Partition function of an Ising ferromagnet on a small-world ring

Spins σ = ±1 on sites a to m have H = −ΣJσσ′ over 19 bonds.
J = 1: ab, de, eg, ek, fk, gh, hi, kl
J = 2: af, cd, fg, jl
J = 3: am, bc, ch, ef, ij, jk, lm
Bound ln Z at kT = 6.

Bounds are rounded outwards (lower ones down, upper ones up), and the gaps between them come from the printed numbers.

As a trial state, keep only the tree ab, af, am, bc, cd, ch, ef, fg, ij, jk, jl, lm. Correlations multiply along it, with t₁ = tanh(1/6) = 0.1651, t₂ = tanh(1/3) = 0.3215 and t₃ = tanh(1/2) = 0.4621, so the other bonds' J⟨σσ⟩ are: de via cbaf, t₁t₂²t₃²; eg via f, t₂t₃; ek via famlj, t₂²t₃⁴; fk via amlj, t₂²t₃³; gh via fabc, t₁t₂²t₃²; hi via cbamlj, t₁t₂t₃⁵; kl via j, t₂t₃. Gibbs–Bogoliubov adds (2t₂t₃ + 2t₁t₂²t₃² + t₂²t₃³ + t₂²t₃⁴ + t₁t₂t₃⁵)/T to 13 ln 2 + ln cosh(1/6) + 4 ln cosh(1/3) + 7 ln cosh(1/2), so ln Z ≥ 10.137. Retuning the tree's correlations gives 10.147, with jl moving most, to 0.41.

If a random tree contains each bond with probability ρ, then H is the mean of tree models with couplings J/ρ, and convexity bounds ln Z from above. With the two trees
af, bc, cd, ch, ef, eg, ek, gh, ij, jk, kl, lm
ab, am, bc, ch, de, ef, fg, fk, hi, ij, jk, jl
equally likely, ln Z ≤ 13 ln 2 + 4 ln cosh(1/3) + 2 ln cosh(2/3) + ln cosh(1) + 5 ln cosh(1/2) ≤ 10.679. Weighting all spanning trees by Π|J| makes ρ = |J| times the effective resistance: it runs from about 0.35 on kl to about 0.86 on bc. The unrounded values give 10.616.

Any n sites can hold Σρ ≤ n − 1, and within that limit the best ρ evens out |J|/ρ. Taking the densest part each time, and then contracting it, gives the bonds among a, e, f, j, k, l, m, with Σ|J| = 19 for six tree bonds; then the rest, with Σ|J| = 18 for six tree bonds. So ln Z ≤ 13 ln 2 + 6 ln cosh(19/36) + 6 ln cosh(1/2) ≤ 10.532, whatever the signs.

Splitting Z by the relative signs of some spins merges them into one, which feels the sum of their fields. Each line bounds one branch's ln Z with its own best ρ, after any constant ΣJσσ′/T among the merged spins.
e = f: field 2a + d + 3g + 2k; 1/2 + 12 ln 2 + 5 ln cosh(8/15) + 6 ln cosh(1/2) ≤ 10.2183
e = −f: field −2a + d − g; −1/2 + 12 ln 2 + 7 ln cosh(1/2) + 3 ln cosh(7/18) + ln cosh(1/3) ≤ 8.9345
e = f = g: field 2a + d + h + 2k; 1 + 11 ln 2 + 5 ln cosh(8/15) + 5 ln cosh(1/2) ≤ 9.905
e = f = −g: field 2a + d − h + 2k; 11 ln 2 + 5 ln cosh(8/15) + 5 ln cosh(1/2) ≤ 8.905
e = −f = g: field −2a + d + h; −2/3 + 11 ln 2 + 7 ln cosh(1/2) + 3 ln cosh(4/9) ≤ 8.086
e = −f = −g: field −2a + d − h; −1/3 + 11 ln 2 + 7 ln cosh(1/2) + 3 ln cosh(4/9) ≤ 8.420
e = f = g = c: field 2a + 3b + 3d + 4h + 2k; 1 + 10 ln 2 + ln cosh(2/3) + 7 ln cosh(4/7) + ln cosh(1/2) ≤ 9.345
e = f = g = −c: field 2a − 3b − d − 2h + 2k; 1 + 10 ln 2 + 6 ln cosh(5/9) + 2 ln cosh(1/2) + ln cosh(1/6) ≤ 9.068
e = f = −g = c: field 2a + 3b + 3d + 2h + 2k; 10 ln 2 + 6 ln cosh(5/9) + 3 ln cosh(1/2) ≤ 8.174
e = f = −g = −c: field 2a − 3b − d − 4h + 2k; 10 ln 2 + ln cosh(2/3) + 7 ln cosh(4/7) + ln cosh(1/6) ≤ 8.239
e = −f = g = c: field −2a + 3b + 3d + 4h; −2/3 + 10 ln 2 + ln cosh(2/3) + 7 ln cosh(11/21) + ln cosh(1/2) ≤ 7.512
e = −f = g = −c: field −2a − 3b − d − 2h; −2/3 + 10 ln 2 + 8 ln cosh(1/2) + ln cosh(1/6) ≤ 7.240
e = −f = −g = c: field −2a + 3b + 3d + 2h; −1/3 + 10 ln 2 + 9 ln cosh(1/2) ≤ 7.680
e = −f = −g = −c: field −2a − 3b − d − 4h; −1/3 + 10 ln 2 + ln cosh(2/3) + 7 ln cosh(11/21) + ln cosh(1/6) ≤ 7.739
The table sums Z over these branches and those of further splits, giving each its own retuned tree for the lower bound. The spins are picked greedily for the upper bound, in an untimed search. Gaps are relative to ln Z − 13 ln 2, which by enumeration is 1.241.
spins merged | ln Z ≥ | ln Z ≤ | gap | time
ef | 10.157 | 10.463 | 25% | 0.1 s
efg | 10.159 | 10.469 | 25% | 0.2 s
efgc | 10.181 | 10.467 | 23% | 0.3 s
efgcb | 10.199 | 10.395 | 16% | 0.7 s
efgcbd | 10.199 | 10.395 | 16% | 1 s
efgcbdh | 10.199 | 10.401 | 16% | 2 s
efgcbdhj | 10.199 | 10.366 | 13% | 3 s

Of three rings of 3 bonds, none is frustrated; of one ring of 4 bonds, none is frustrated. Enumeration gives the levels −37 (×2), −31 (×2), −29 (×8), −27 (×6), … and ln Z = 10.252. Bethe's choice ρ = 1 gives 10.181, which the bounds already show to be too low. At other temperatures, without branching, ln Z is bounded as follows.
T | tree ≥ | exact | reweighted ≤
24 | 9.08 | 9.09 | 9.11
12 | 9.29 | 9.32 | 9.41
3 | 13.67 | 13.94 | 14.48
3/2 | 25.39 | 25.41 | 25.56